A ±J spin glass on the square bilayer, repeating every 24 sites

The infinite square bilayer consists of the integer points (x, y, z) with z = 0 or 1, with metric R² = x² + y² + z². Spins σ = ±1 have H = −Σ J σσ′, with bonds on the pairs at R² = 1. The couplings have periods (4,0,0) and (0,3,0). A cell's sites are a (0,0,0), b (1,0,0), c (2,0,0), d (3,0,0), e (0,1,0), f (1,1,0), g (2,1,0), h (3,1,0), i (0,2,0), j (1,2,0), k (2,2,0), l (3,2,0), m (0,0,1), n (1,0,1), o (2,0,1), p (3,0,1), q (0,1,1), r (1,1,1), s (2,1,1), t (3,1,1), u (0,2,1), v (1,2,1), w (2,2,1), x (3,2,1). Two letters name a bond, which may cross into the next cell. Unless listed, J = 1.

Sample 1: J = −1 on ad, am, bj, bn, co, dh, dl, ef, ei, eq, fj, fr, gh, iu, jk, mp, no, nv, pt, qt, qu, sw, tx, uv.
Sample 2: J = −1 on ck, dl, ei, gs, il, mq, op, pt, qu, uv, ux, vw.
Sample 3: J = −1 on ae, am, bc, bj, dp, ef, gs, hl, iu, kl, mq, nr, pt, px, rs, uv, wx.
Sample 4: J = −1 on bc, eh, mu, no, nv, qr, rs, rv.

Bound each sample's ground-state energy per cell, E₀, over all configurations of the infinite lattice.

Per cell, E = −S + 2W, where S is the sum of the strengths |J|, and W is that sum over the broken (positive) terms. A loop with a negative product of J is frustrated: it must break a bond. If such loops are weighted so that those through each term add to at most its strength, their total weight is at most W. Those tried here repeat no letter, and loops must close in the infinite lattice.

Sample 1 has S = 60. Its shortest candidates have 4 terms (abfe, abji, adpm, bcon, bjvn, cdlk, cdpo, cgso, ckwo, dlxp, efji, efrq, ehli, fgsr, ghlk, ghts, gkws, hlxt, ilxu, jkwv, mptq, mpxu, nosr, opts, qtxu, rswv), and the best weights give W ≥ 219/22. Allowing up to 6 terms (158 candidates) gives 10.
The certificate puts weight 1 on adpm, bcon, cdlk, opts; 1/2 on abfe, abji, efji, ehli, fgsr, gkws, hlxt, ilxu, jkwv, qtxu, rswv, bfrnvj. So E₀ ≥ −60 + 2·10 = −40.
Setting σ = −1 only on a, b, c, d, e, f, g, k, l, u, w, x, and reversing all spins with each step of (4,0,0) or (0,3,0), breaks bj, ck, dp, ef, gs, hl, no, pt, ux, vw, so W = 10 and E₀ = −40. The shortest loops proved 99.5% of W.

Sample 2 has S = 60. Its shortest candidates have 4 terms (aeqm, bckj, cdpo, cgso, ckwo, dhtp, dlxp, efji, fgsr, ghts, gkws, ijvu, jkwv, mnrq, mnvu, mpxu, nowv, opxw, rswv), and the best weights give W ≥ 8. Breaking ck, dp, ef, gs, mq, px, uv, vw in every cell would pay for these, but gives aehtpm no break. Allowing up to 6 terms (141 candidates) gives 9.
The certificate puts weight 1 on bckj, dhtp, efji, mnrq, mpxu, rswv, abnvui, cdlxwo, ehgstq. So E₀ ≥ −60 + 2·9 = −42.
Setting σ = +1 only on i, j, p, u, v, and reversing all spins with each step of (0,3,0), breaks dp, fj, gs, jk, mp, mq, ow, rv, uv, so W = 9 and E₀ = −42. The shortest loops proved 89% of W. A ground state can break terms with spare strength only at zero density, and here these are ad, ae, am, bf, cg, fg, fr, gk, hl, il, jv, kl, kw, no, op, os, qu, tx.

Sample 3 has S = 60. Its shortest candidates have 4 terms (abji, abnm, adhe, aeqm, bcgf, bcon, bfrn, bjvn, cdlk, cdpo, cgso, efji, efrq, ehli, eiuq, ghts, gkws, hlxt, ilxu, mnvu, mpxu, opts, qrvu, rswv, stxw), and the best weights give W ≥ 32/3. Breaking cd, lx, mu in every cell, ae, bn, ei, qr, st, sw in 2/3 of the cells and ab, bc, bf, bj, cg, eh, eq, gs, ij, os, rv in 1/3 of the cells would pay for these, but gives aijvnm only 1/3 of a break. Allowing up to 6 terms (169 candidates) gives 11.
The certificate puts weight 1 on adhe, bcgf, cdlk, hlxt, opts; 1/2 on abji, abnm, bjvn, eiuq, efji, efrq, gkws, mnvu, mpxu, qrvu, rswv, aiuxpm. So E₀ ≥ −60 + 2·11 = −38.
Setting σ = −1 only on c, e, i, l, m, n, o, p, s, x, and reversing all spins with each step of (0,3,0), breaks bn, cd, cg, eh, eq, ij, st, sw, tx, uv, ux, so W = 11 and E₀ = −38. The shortest loops proved 97% of W. Strength is spare on co, dp, fj, fr, gh, gk, gs, il, jk, jv, kw, mq, no, nr, ow, qt, rs, vw, wx.

Sample 4 has S = 60. Its shortest candidates have 4 terms (adhe, aium, bcgf, bckj, bjvn, efrq, ehli, ehtq, fgsr, fjvr, mnrq, mpxu), and the best weights give W ≥ 11/2. Breaking eh, mu, qr in every cell and bc, bj, fg, fr, jv in 1/2 of the cells would pay for these, but gives aijvnm only 1/2 of a break. Allowing up to 6 terms (114 candidates) gives 6.
The certificate puts weight 1 on aium, bjvn, bcgf, ehtq, mnrq, fjkwsr. So E₀ ≥ −60 + 2·6 = −48.
Setting σ = +1 only on n, r breaks bc, bn, eh, fr, mn, mu, so W = 6 and E₀ = −48. The shortest loops proved 92% of W.

All this took 4 s.